A two-dimensional donor in a lens-shaped cavity and an electric field

Hard parabolas keep an electron to r + z < 6 and r − z < 8, with H = −½∇² − 1/r + 0.05z, in effective atomic units. Enclose E, the lowest level that is odd in y, in the continuum (y, z) plane.

Bounds are rounded outwards (lower ones down, upper ones up), as are the least and greatest ratios before they are added. Gaps come from the printed numbers.

The cavity runs from z = −4 to 3, so the free atom gives E ≥ −2/9 − 0.2.

With ξ = r + z, η = r − z and ψ = y f(ξ)g(η), r(H − ε)ψ/ψ = α(ξ) + β(η) − 1, where
  αf = −ξf″ − 1.5f′ + (0.0125ξ² − ½εξ)f,
  βg = −ηg″ − 1.5g′ + (−0.0125η² − ½εη)g.
For positive f and g that vanish at the wall, min α + min β ≥ 1 proves E ≥ ε, and max α + max β ≤ 1 proves E ≤ ε, since (H − ε)ψ/ψ then has one sign (Barta). Put ξ = 6t in f and η = 8t in g, with derivatives in t from now on. When a quotient's numerator and denominator are expanded in t^j(1 − t)^(n − j), it is a weighted mean of the ratios of their coefficients.

At ε = −0.19:
  12αf = −2t f″ − 3f′ + (6.84t + 5.4t²)f, and a finite α needs f″(1) = −(3/2)f′(1),
  f = (1 − t)(13 − 18t + 13t² − 5t³ + t⁴) = 13 − 31t + 31t² − 18t³ + 6t⁴ − t⁵,
  α = (93 − 128.08t + 108.08t² − 63.28t³ + 36t⁴ − 20.16t⁵ + 5.4t⁶)/[12(13 − 18t + 13t² − 5t³ + t⁴)],
  with ratios 93/156 ≈ 0.5962, 429.92/720 ≈ 0.5971, 862.68/1416 ≈ 0.6092, 948.24/1524 ≈ 0.6222, 608.84/948 ≈ 0.6422, 211.92/324 ≈ 0.6541, 30.96/48 ≈ 0.6450.
  βg = −0.125t g″ − 0.1875g′ + (0.76t − 0.8t²)g, and a finite β needs g″(1) = −(3/2)g′(1),
  g = (1 − t)(9 − 11t + 12t² − 8t³ + 2t⁴) = 9 − 20t + 23t² − 20t³ + 10t⁴ − 2t⁵,
  β = (3.75 − 3.785t + 0.065t² + 11.045t³ − 15.68t⁴ + 7.92t⁵ − 1.6t⁶)/(9 − 11t + 12t² − 8t³ + 2t⁴),
  with ratios 3.75/9 ≈ 0.4167, 18.715/43 ≈ 0.4352, 37.39/92 ≈ 0.4064, 48.455/110 ≈ 0.4405, 36.245/75 ≈ 0.4833, 13.53/27 ≈ 0.5011, 1.715/4 ≈ 0.4288.
Since 0.596 + 0.406 > 1, E ≥ −0.19.

At ε = −0.15:
  αf = −(1/6)t f″ − 0.25f′ + (0.45t + 0.45t²)f,
  f = (1 − t)(13 − 17t + 10t² − 2t³) = 13 − 30t + 27t² − 12t³ + 2t⁴,
  α = (7.5 − 9.15t + 4.2t² − 3.15t³ + 3.6t⁴ − 0.9t⁵)/(13 − 17t + 10t² − 2t³),
  with ratios 7.5/13 ≈ 0.5769, 28.35/48 ≈ 0.5906, 42.6/72 ≈ 0.5917, 29.55/56 ≈ 0.5277, 10.8/23 ≈ 0.4696, 2.1/4 ≈ 0.5250.
  βg = −0.125t g″ − 0.1875g′ + (0.6t − 0.8t²)g,
  g = (1 − t)(16 − 15t + 14t² − 9t³ + 2t⁴) = 16 − 31t + 29t² − 23t³ + 11t⁴ − 2t⁵,
  β = (5.8125 − 2.7125t − 3.925t² + 13.525t³ − 16.6t⁴ + 8.4t⁵ − 1.6t⁶)/(16 − 15t + 14t² − 9t³ + 2t⁴),
  with ratios 5.8125/16 ≈ 0.3633, 32.1625/81 ≈ 0.3971, 69.7/179 ≈ 0.3894, 86.95/217 ≈ 0.4007, 60.4875/149 ≈ 0.4060, 21.3875/54 ≈ 0.3961, 2.9/8 ≈ 0.3625.
Since 0.592 + 0.406 < 1, E ≤ −0.15.

Polynomials fitted to flatten α and β do better, and are checked exactly. Numerical solutions guide the fits and each ε. The ranges are taken at ε ≈ E, and gaps are relative to the free level's binding 2/9. Degrees 2 and 3 gave no enclosure.
degree | range of α | range of β | lower | upper | relative gap | seconds
4 | 0.034 | 0.057 | −0.220 | −0.151 | 0.31 | 0.2
6 | 3.2e-4 | 0.0020 | −0.1715 | −0.1701 | 0.0063 | 0.1
8 | 1.5e-6 | 3.4e-5 | −0.170807 | −0.170786 | 9.5e-5 | 0.1
11 | 1.1e-9 | 5.3e-8 | −0.170795950 | −0.170795919 | 1.4e-7 | 0.2
α and β approach the separation constants 0.5909 and 0.4091 (uncertified).

Varying the coefficient of z:
coefficient of z | lower | upper
−0.05 | −0.14049 | −0.14048
0 | −0.15059 | −0.15058
0.05 | −0.17080 | −0.17079
0.1 | −0.20181 | −0.20180
E is concave in that coefficient, so at 0.05 the chords give −0.63 ≤ ⟨z⟩ ≤ −0.40.